Testing seven moments of two boson modes

The a are boson annihilation operators. Does any state have these means?
  (a) ⟨a₁⟩ = −0.4, ⟨a₁a₂⟩ = 0.6, ⟨a₁†a₁⟩ = 0.2, ⟨a₂†a₂⟩ = 1.05, ⟨a₁†a₁a₂⟩ = −0.3, ⟨a₂†a₁a₂⟩ = 0, ⟨a₁†a₂†a₁a₂⟩ = 0.3
  (b) ⟨a₁⟩ = −0.2, ⟨a₁a₂⟩ = 0.04, ⟨a₁†a₁⟩ = 1.52, ⟨a₂†a₂⟩ = 0.2, ⟨a₁†a₁a₂⟩ = −0.04, ⟨a₂†a₁a₂⟩ = 0.08, ⟨a₁†a₂†a₁a₂⟩ = 0.04
  (c) ⟨a₁⟩ = 0.06, ⟨a₁a₂⟩ = 0.12, ⟨a₁†a₁⟩ = 0.9, ⟨a₂†a₂⟩ = 0.92, ⟨a₁†a₁a₂⟩ = 0, ⟨a₂†a₁a₂⟩ = 0.06, ⟨a₁†a₂†a₁a₂⟩ = 0.18
  (d) ⟨a₁⟩ = 0.6, ⟨a₁a₂⟩ = −0.6, ⟨a₁†a₁⟩ = 0.9, ⟨a₂†a₂⟩ = 0.6, ⟨a₁†a₁a₂⟩ = 0.5, ⟨a₂†a₁a₂⟩ = 0.3, ⟨a₁†a₂†a₁a₂⟩ = 0.3

(a) For A = x₁·a₁ + x₂·a₂† + x₃·a₂†a₁ with real x, every state has ⟨A†A⟩ = xᵀMx ≥ 0. Here Mᵢⱼ is the real part of ⟨Oᵢ†Oⱼ⟩, for the operators O in A. The given means are real, so the adjoint of each operator has the same mean:
  M₁₁ = ⟨a₁†a₁⟩; M₁₂ = ⟨a₁a₂⟩; M₁₃ = ⟨a₁†a₁a₂⟩
  M₂₂ = 1 + ⟨a₂†a₂⟩; M₂₃ = ⟨a₁⟩ + ⟨a₂†a₁a₂⟩
  M₃₃ = ⟨a₁†a₁⟩ + ⟨a₁†a₂†a₁a₂⟩
With the given numbers, M = [[0.2, 0.6, −0.3], [0.6, 2.05, −0.4], [−0.3, −0.4, 0.5]]. No principal 2 × 2 minor is negative. Completing squares,
  20xᵀMx = (2x₁ + 6x₂ − 3x₃)² + 5(x₂ + 2x₃)² − 19x₃².

The squared forms are independent, so a negative coefficient makes xᵀMx negative for some x, and no state has these means. For example, A = 3a₁ − a₂† + a₂†a₁ demands 1 − 2⟨a₁⟩ − 6⟨a₁a₂⟩ + 10⟨a₁†a₁⟩ + ⟨a₂†a₂⟩ − 2⟨a₂†a₁a₂⟩ + 6⟨a₁†a₁a₂⟩ + ⟨a₁†a₂†a₁a₂⟩ ≥ 0, but 1 − 2·(−0.4) − 6·0.6 + 10·0.2 + 1.05 + 6·(−0.3) + 0.3 = −0.25.

(b) With the given numbers, M = [[1.52, 0.04, −0.04], [0.04, 1.2, −0.12], [−0.04, −0.12, 1.56]]. Completing squares,
  25xᵀMx = (1/30)(x₁ + 30x₂ − 3x₃)² + (9/430)(−x₁ + 43x₃)² + (4895/129)x₁².

No square has a negative coefficient, which proves nothing by itself. But the means are those of (1 − a₁† + 2a₂† + a₁†a₂† + 3a₁†²)|0⟩, of squared norm 25.

(c) With the given numbers, M = [[0.9, 0.12, 0], [0.12, 1.92, 0.12], [0, 0.12, 1.08]]. Completing squares,
  50xᵀMx = (2/3)(x₂ + 9x₃)² + (1/5)(15x₁ + 2x₂)² + (1418/15)x₂².

The means pass, and are those of (2 + a₂† + 3a₁†a₂† + 3a₁†² + 3a₂†²)|0⟩, of squared norm 50.

(d) With the given numbers, M = [[0.9, −0.6, 0.5], [−0.6, 1.6, 0.9], [0.5, 0.9, 1.2]]. Completing squares,
  10xᵀMx = (1/9)(9x₁ − 6x₂ + 5x₃)² + (1/108)(36x₂ + 37x₃)² − (373/108)x₃².

No state has these means: A = a₁ + a₂† − a₂†a₁ demands 1 − 2⟨a₁⟩ + 2⟨a₁a₂⟩ + 2⟨a₁†a₁⟩ + ⟨a₂†a₂⟩ − 2⟨a₂†a₁a₂⟩ − 2⟨a₁†a₁a₂⟩ + ⟨a₁†a₂†a₁a₂⟩ ≥ 0, but 1 − 2·0.6 + 2·(−0.6) + 2·0.9 + 0.6 − 2·0.3 − 2·0.5 + 0.3 = −0.3.